An electron in a fourfold-symmetric island with 17 facets

In nm, the crystal is cut out by z ≥ 0, x ≤ 3, x + y ≤ 4, x + z ≤ 4 and x + 2z ≤ 7, with their images under x → −x, y → −y and x ↔ y. Bound the lowest eigenvalue λ of the continuum −∇² with hard walls, and the confinement energy 38.1λ/m meV for an effective mass of m = 0.067 electron masses.

Bounds are rounded outwards (lower ones down, upper ones up). Gaps, percentages and energies in meV come from the printed bounds.

facet | copies | corners | area | distance from (0, 0, 3/2) | copies×area/distance
z = 0 | 1 | (−3, −1, 0), (−1, −3, 0), (1, −3, 0), (3, −1, 0), (3, 1, 0), (1, 3, 0), (−1, 3, 0), (−3, 1, 0) | 28 | 3/2 | 56/3
x = 3 | 4 | (3, −1, 0), (3, 1, 0), (3, 1, 1), (3, −1, 1) | 2 | 3 | 8/3
x + y = 4 | 4 | (3, 1, 0), (1, 3, 0), (1, 3, 1), (2, 2, 2), (3, 1, 1) | 3√2 | 2√2 | 6
x + z = 4 | 4 | (3, −1, 1), (3, 1, 1), (2, 2, 2), (1, 1, 3), (1, −1, 3), (2, −2, 2) | 6√2 | 5√2/4 | 96/5
x + 2z = 7 | 4 | (1, −1, 3), (1, 1, 3), (0, 0, 7/2) | √5/2 | 4√5/5 | 5/2

The volume is 14 + 8 + 16 + 20 + 8/3 = 182/3, and a ball of that volume has a lower level (Faber–Krahn), so λ ≥ 1.661. A trial state that is constant on scaled copies of the surface gives λ ≤ π²Σ(area/distance)/(3×volume) ≈ π²×49.0333/(3×60.6667), at most 2.660.

The section at height z has the area S = 28 for 0 ≤ z ≤ 1, 32 − 4z² for 1 ≤ z ≤ 2, 64 − 32z + 4z² for 2 ≤ z ≤ 3 and 196 − 112z + 16z² for 3 ≤ z ≤ 7/2. By Faber–Krahn in the plane it costs at least V = (2.4048255…)²π/S, so the lowest level of −f″ + Vf is a lower bound. With each slab's least V, integrate −f″ + Vf = 1.83f downwards from f(7/2) = 0:

down to z | largest S | V ≥ | −f′/f
3.4 | 0.1600 | 113 | 13.5
3.2 | 1.440 | 12.6 | 4.57
3 | 4.000 | 4.54 | 2.70
2.8 | 5.760 | 3.15 | 1.94
2.6 | 7.840 | 2.31 | 1.47
2.4 | 10.24 | 1.77 | 1.12
2.2 | 12.96 | 1.40 | 0.847
2 | 16.00 | 1.13 | 0.602
1.8 | 19.04 | 0.954 | 0.379
1.6 | 21.76 | 0.834 | 0.164
1.4 | 24.16 | 0.752 | −0.053
1.2 | 26.24 | 0.692 | −0.287
1 | 28.00 | 0.648 | −0.560
0.8 | 28.00 | 0.648 | −0.903
0.6 | 28.00 | 0.648 | −1.40
0.4 | 28.00 | 0.648 | −2.29
0.2 | 28.00 | 0.648 | −4.74
0 | 28.00 | 0.648 | −133

With no node, λ ≥ 1.83. Among states even under x → −x and y → −y, Liu's Crouzeix–Raviart bound (10630 faces) puts the first two levels above 1.98 and 4.1. Given the second, Lehmann–Goerisch turns each Ritz upper bound into a lower one, here with polynomials on 99 tetrahedra:

degree | functions | lower | upper | gap/upper | time
2 | 119 | 2.12 | 2.24 | 5.4% | 20 ms
3 | 414 | 2.1760 | 2.1793 | 0.15% | 40 ms
4 | 998 | 2.17748 | 2.17815 | 0.031% | 0.1 s
6 | 3429 | 2.17781 | 2.17794 | 0.0060% | 0.7 s

With 2.17781 ≤ λ ≤ 2.17794, the energy is 1238.42 to 1238.51 meV, of which Faber–Krahn proves 76% and the slices 84%. The lowest level that is odd under x → −x lies in [3.6445, 3.6459], by the same method, so it is 833.96 to 834.84 meV higher.